One proton and seven neutrons in the 0g9/2 shell with a delta force: bounds on the lowest I = 3, T = 3 level

One proton and seven neutrons occupy one j = 9/2 orbit, a finite basis of 20 states, as in the simplest model of ⁸⁸Nb on a ⁸⁰Zr core. In MeV,
H = −2 n₀ − 0.52 n₁ − 0.48 n₂ − 0.22 n₃ − 0.25 n₄ − 0.18 n₅ − 0.15 n₆ − 0.2 n₇ − 0.08 n₈ − 0.36 n₉,
where n_J counts the pairs of angular momentum J = 0, …, 9 (isospin 1 for even J, 0 for odd). The pair energies are those of an attractive contact force whose spin-triplet strength is 0.5 times its singlet strength, scaled and rounded. Bound E, the lowest of the eight levels with total spin I = 3 and isospin T = 3.

Bounds are rounded outwards (lower ones down, upper ones up), and the certificate's collected terms down. Gaps and percentages come from the printed numbers.

⟨H⟩ depends only on the mean n_J ≥ 0, so minimizing it under any conditions that every state obeys bounds E from below. There are 8·7/2 = 28 pairs, so E ≥ 28·(−2) = −56. Written as a sum over pairs, T² fixes Y = n₀ + n₂ + n₄ + n₆ + n₈ at T(T + 1)/2 + 3·8·6/8 = 24. Likewise I² fixes X = 2 n₁ + 6 n₂ + 12 n₃ + 20 n₄ + 30 n₅ + 42 n₆ + 56 n₇ + 72 n₈ + 90 n₉ at I(I + 1) + 8·6·j(j + 1) = 12 + 1188 = 1200. These sum rules give −27.040, at n₀ = 37/3, n₈ = 35/3 and n₉ = 4.

The square of the rank-k multipole operator (k = 2, …, 9) can't be negative. Recoupled into pairs, it is G_k = 8 + 2 Σ R_k(J) n_J ≥ 0, with R_k(J) = −10(−1)^J{9/2 9/2 J; 9/2 9/2 k} (a 6j symbol). The isovector one (k ≥ 1) is G′_k = 24 + 2 (Σ_(J even) − 3 Σ_(J odd)) R_k(J) n_J ≥ 0. The SO(5) quasi-spin Casimir gives n₀ = [(8 − v)(18 − v)/4 + t(t + 1) − 12]/10 at seniority v and reduced isospin t. State counting allows (v, t) = (2, 0), (4, 2) and (4, 1), with n₀ = 6/5, 4/5 and 2/5, so 2/5 ≤ n₀ ≤ 6/5.

Of these 19 inequalities the minimum violates ten. Each step imposes the violated one that raises the bound most. Only the closest runners-up are named, and bounds come from the unrounded minima.
1. Imposing n₀ ≤ 6/5 gives E ≥ −10.523, at n₀ = 6/5, n₂ = 668/55, n₈ = 586/55 and n₉ = 4. In its place, G₅ (which was −22) would give −14.889, G₃ (which was −26) would give −16.469 and G₉ (which was −17) would give −17.979.
2. G₃ = 8 − (6006 n₀ + 4550 n₁ + 2093 n₂ − 555 n₃ − 2429 n₄ − 2709 n₅ − 1120 n₆ + 1568 n₇ + 2940 n₈ − 1764 n₉)/3003 is −10.9 there. Imposing G₃ ≥ 0 gives E ≥ −9.522, at n₀ = 6/5, n₂ ≈ 8.08, n₆ ≈ 8.94, n₈ ≈ 5.78 and n₉ = 4. In its place, G₉ (which was −7.7) would give −9.598, G₆ (which was −3.2) would give −10.230 and G′₃ (which was −4.3) would give −10.249.
3. G₉ = 8 − (92378 n₀ − 75582 n₁ + 50388 n₂ − 27132 n₃ + 11628 n₄ − 3876 n₅ + 969 n₆ − 171 n₇ + 19 n₈ − n₉)/46189 is −3.40 there. Imposing G₉ ≥ 0 gives E ≥ −9.019, at n₀ = 6/5, n₁ ≈ 0.840, n₂ ≈ 6.19, n₆ ≈ 10.65, n₈ ≈ 5.97 and n₉ ≈ 3.16. In its place, G′₁ (which was −9.7) would give −9.114.
4. G₆ = 8 + (858 n₀ + 130 n₁ − 416 n₂ − 160 n₃ + 328 n₄ + 104 n₅ − 365 n₆ + 247 n₇ − 75 n₈ + 9 n₉)/429 is −5.4 there. Imposing G₆ ≥ 0 gives E ≥ −9.013, at n₀ = 6/5, n₁ ≈ 0.840, n₂ ≈ 5.62, n₄ ≈ 2.73, n₆ ≈ 7.15, n₈ ≈ 7.30 and n₉ ≈ 3.16.
Now all 19 hold. For a certificate, subtract the conditions with rounded multipliers, collect terms, and give all 28 pairs the lowest coefficient:
H ≥ H − 1.322 (6/5 − n₀) − 0.03426 G₃ − 0.1478 G₉ − 0.001065 G₆ − 0.4015 (Y − 24) − 0.003752 (X − 1200)
≥ 11.08700 − 0.71751 n₀ − 0.71778 n₁ − 0.71787 n₂ − 0.35778 n₃ − 0.71786 n₄ − 0.33613 n₅ − 0.71786 n₆ − 0.39339 n₇ − 0.71786 n₈ − 0.71784 n₉
≥ 11.08700 − 28·0.71787 ≥ −9.014. The unrounded certificate, which isn't printed, proves the stronger −9.013.
Leaving out one group at a time, the linear program falls to −10.431 without seniority, to −10.060 without the odd-rank G_k and to −9.019 without the even-rank G_k, and can spare the G′_k.

Trial states in this sector bound E from above. One of greatest G₂, with n_J ≈ 0.79, 0.37, 3.23, 0.68, 5.49, 0.74, 5.96, 0.70, 8.53, 1.52, gives E ≤ −7.244. The best I = 3, T = 3 vector in 76 determinants (50 ms), with n_J ≈ 1.17, 0.46, 2.61, 0.68, 4.99, 0.39, 7.01, 1.32, 8.22, 1.16, gives E ≤ −7.696. The best vector's excess of 1.318 MeV over −9.014 comes from the certificate's terms (multiplier times value in the unrounded state), led by 0.32448·1.32 for n₇ (32%), 0.1478·2.58 for G₉ (29%), 0.36009·0.680 for n₃ (19%), 0.38174·0.389 for n₅ (11%) and 0.03426·2.20 for G₃ (6%).

For O of the form a†a†a† (T1) or a†a†a (T2), the three-body terms of O†O + OO† ≥ 0 cancel, which leaves 49 matrix conditions on the n_J, of size ≤ 10. Step 4 violates 13, above all T2 at rank 11/2 and isospin 1/2. That one implies −23 n₀ + 91 n₁ − 33 n₂ + 136 n₃ − 5 n₄ + 62 n₅ + n₆ + 28 n₇ + 23 n₈ − 54 n₉ ≥ 0, where step 4 has −146, and this cut alone gives −8.759. With all 49, a minimum (uncertified) has n_J ≈ 1.20, 0.76, 4.25, 0.48, 4.54, 0.25, 5.46, 0.05, 8.54, 2.46.
conditions | E ≥ | gap | time
sum rules | −27.040 | 1489% | <1 ms
linear program | −9.013 | 101% | 2 ms
+ T1 | −9.011 | 101% | 30 ms
+ T2 | −8.524 | 64% | 80 ms
Gaps to the upper bound are shares of the 1.299 MeV of binding below −6.397, the mean energy of all T = 3 states. So −8.524 ≤ E ≤ −7.696 MeV, with the lower bound from the T2 row, whose own certificate isn't printed.

Nearby spins have these numbers of levels, two lower bounds and upper bound.
I | levels | linear program | + T1, T2 | E ≤
0 | 1 | −8.529 | −7.992 | −6.921
1 | 4 | −9.050 | −8.567 | −7.429
2 | 5 | −9.300 | −8.828 | −7.985
3 | 8 | −9.013 | −8.524 | −7.696
4 | 8 | −9.247 | −8.762 | −7.989
5 | 9 | −8.945 | −8.439 | −7.729
6 | 9 | −9.165 | −8.652 | −7.992
7 | 9 | −8.848 | −8.312 | −7.704
A further trial vector, of unrestricted spin, puts the lowest T = 3 level at or below −8.007. Run on all 16 possible spins, listed or not, the linear program leaves I ≤ 10 for it, the least bound among the rest being −7.879 at I = 12. Adding T1 and T2 leaves 1 ≤ I ≤ 9, the least bound among the rest being −7.992 at I = 0.